Is there a complete gap above band 3 of a hexagonal lattice with plane group p6?

An atom in the infinite continuum has H = −∇² + V with

V = [cos(2x − y) + cos(x − 2y) + cos(x + y)] + [cos(3x − 2y) + cos(2x + y) + cos(x − 3y)].

The coordinates are the phases bᵢ·r of the cell's reciprocal basis, so ∇² = ∂x² + ∂x∂y + ∂y², with energies in units of ħ²b₁²/2m. Reciprocal vectors G = (h, j) have integer entries, and |G|² = h² + hj + j². Bound Δ = min E₄(k) − max E₃(k), over the whole Brillouin zone of the primitive cell.

Bounds are rounded outwards (lower ones down, upper ones up), and squared distances are rounded up. Percentages and bounds on Δ come from the printed numbers, unless marked “before rounding” or “by slope”.

Term by term V ≥ −(1×3 + 1×3) = −6, and subdividing the cell proves V ≥ v = −2.41.

Symmetry and time reversal leave 1/6 of the zone, a triangle with corners Γ = (0, 0), K′ = (2/3, −1/3) and K = (1/3, 1/3), where |k|² ≤ 1/3. Plane waves up to a cutoff give upper bounds. On the rest H(k) ≥ d(G) = (|G| − |k|max)² − 2.41. If every d exceeds 0.6, subtracting Σ V|G⟩⟨G|V/(d − 0.6) over them (Schur) gives a lower matrix, whose levels below 0.6 are lower bounds at every k. Where a coarse search puts the edges, the two matrices give:

G² up to | waves | least d | E₃ at Γ | E₄ at Γ
3 | 13 | (√4 − 0.577)² − 2.41 ≈ −0.4 | ≤ 0.3820, no lower bound | ≤ 0.4189, no lower bound
4 | 19 | (√7 − 0.577)² − 2.41 ≈ 1.9 | [−0.5652, 0.2271] | [−0.2486, 0.3596]
13 | 55 | (√16 − 0.577)² − 2.41 ≈ 9.3 | [0.1051, 0.1098] | [0.1613, 0.1675]
27 | 97 | (√28 − 0.577)² − 2.41 ≈ 19.8 | [0.10683, 0.10727] | [0.16380, 0.16411]
49 | 187 | (√52 − 0.577)² − 2.41 ≈ 41.6 | [0.1069685, 0.1069692] | [0.1638939, 0.1638946]

With 187 waves, the symmetry points and corners show that Δ ≤ 0.1639 − 0.1069 = 0.057:

k | levels for V = 0 | lower bands, roughly | E₃ | E₄
Γ | 0, 1 (×6) | −0.543, 0.107 | [0.1069, 0.1070] | [0.1638, 0.1639]
M = (1/2, 0) | 1/4 (×2), 3/4 (×2) | −0.354, −0.328 | [−0.0901, −0.0900] | [0.3238, 0.3239]
K′ | 1/3 (×3), 4/3 (×3) | −0.300, −0.270 | [−0.2698, −0.2697] | [0.5032, 0.5033]

In between, use that H(k) − |k|² is affine in k. Cut the domain into six cells and freeze the three lowest states of each centre. Their top Ritz value is at least E₃ and convex in k, so the corners prove E₃ ≤ 0.1411:

corners | top Ritz value there
Γ, (1/6, −1/12), (1/12, 1/12) | 0.1361, 0.0409, 0.0408
(1/12, 1/12), (1/6, −1/12), (1/6, 1/6) | 0.0126, 0.0926, −0.0775
(1/6, −1/12), (1/3, −1/6), (1/6, 1/6) | 0.0245, −0.0494, 0.0310
(1/6, 1/6), (1/3, −1/6), (1/3, 1/12) | −0.0466, 0.0275, −0.0851
(1/6, 1/6), (1/3, 1/12), K | −0.0954, −0.0758, −0.2511
(1/3, −1/6), K′, K | −0.0647, −0.1281, 0.1411

For E₄, cut the domain afresh, and in each cell add to the lower matrix a large multiple of the projector on the centre's three lowest states. That has rank three, so the least eigenvalue μ is still at most E₄. For any point c, μ − |k − c|² is concave in k, so its least value at the corners bounds the whole cell. With rounded entries this gives E₄ ≥ 0.1474:

corners | μ there | c | squared distance to c | least difference
Γ, (1/12, −1/24), (1/12, 1/12) | 0.1474, 0.1853, 0.2401 | Γ | 0, 0.0053, 0.0209 | 0.1474
(1/12, −1/24), (1/6, −1/12), (1/12, 1/12) | 0.1959, 0.2417, 0.2210 | (1/12, −1/24) | 0, 0.0053, 0.0157 | 0.1959
(1/12, 1/12), (1/6, −1/12), (1/6, 1/6) | 0.2517, 0.1955, 0.3426 | (1/6, −1/12) | 0.0209, 0, 0.0625 | 0.1955
(1/6, −1/12), (1/3, −1/6), (1/6, 1/6) | 0.2434, 0.3225, 0.2589 | (0.17, 0.01) | 0.0091, 0.0291, 0.0241 | 0.2343
(1/6, 1/6), (1/3, −1/6), K | 0.3507, 0.1759, 0.4769 | (1/3, −1/6) | 0.0834, 0, 0.2500 | 0.1759
(1/3, −1/6), K′, K | 0.3320, 0.4334, 0.2387 | (0.33, 0.18) | 0.1191, 0.2041, 0.0241 | 0.2129

Conversely, E₃ ≥ 0.1069685 at Γ and E₄ ≤ 0.1638946 there too, so Δ ≤ 0.0569261. The slack is the distance to that, as a share of its size. Now bisect the worst cell repeatedly, each half keeping its parent's bound if that is better. Here the corner values and distances aren't rounded. For comparison, the last column uses only that √(E + 2.41) has slope at most 1 in k, with at least as many cells.

cells | max E₃ ≤ | min E₄ ≥ | Δ ≥ | slack | time | Δ ≥, by slope
1 + 1 | 0.2349 | 0.1222 | −0.1127 | 298% | 48 ms | −1.7456
6 + 6 | 0.1411 | 0.1474 | 0.0063 | 89% | 0.2 s | −0.8166
24 + 24 | 0.1069701 | 0.1638937 | 0.0569236 | 0.0044% | 0.9 s | −0.3142

So 0.0569236 ≤ Δ ≤ 0.0569261, and the gap is complete. Before rounding, the cutoff's uncertainty in the two levels behind the upper bound makes up 51% of this interval. Discarding the cells whose bounds rule them out puts the maximum within 0.0012 of Γ and the minimum within 0.0012 of Γ, up to symmetry.

The same proof at other depths gives:

V scaled by | max E₃ | min E₄ | Δ
0.25 | [0.8440, 0.8441] | [0.8062, 0.8064] | [−0.0379, −0.0376]
0.5 | [0.6356, 0.6357] | [0.6536, 0.6537] | [0.0179, 0.0181]
0.75 | [0.3868, 0.3869] | [0.4229, 0.4230] | [0.0360, 0.0362]
1 | [0.1069685, 0.1069701] | [0.1638937, 0.1638946] | [0.0569236, 0.0569261]

The gap opens between 0.25 and 0.5 times this depth.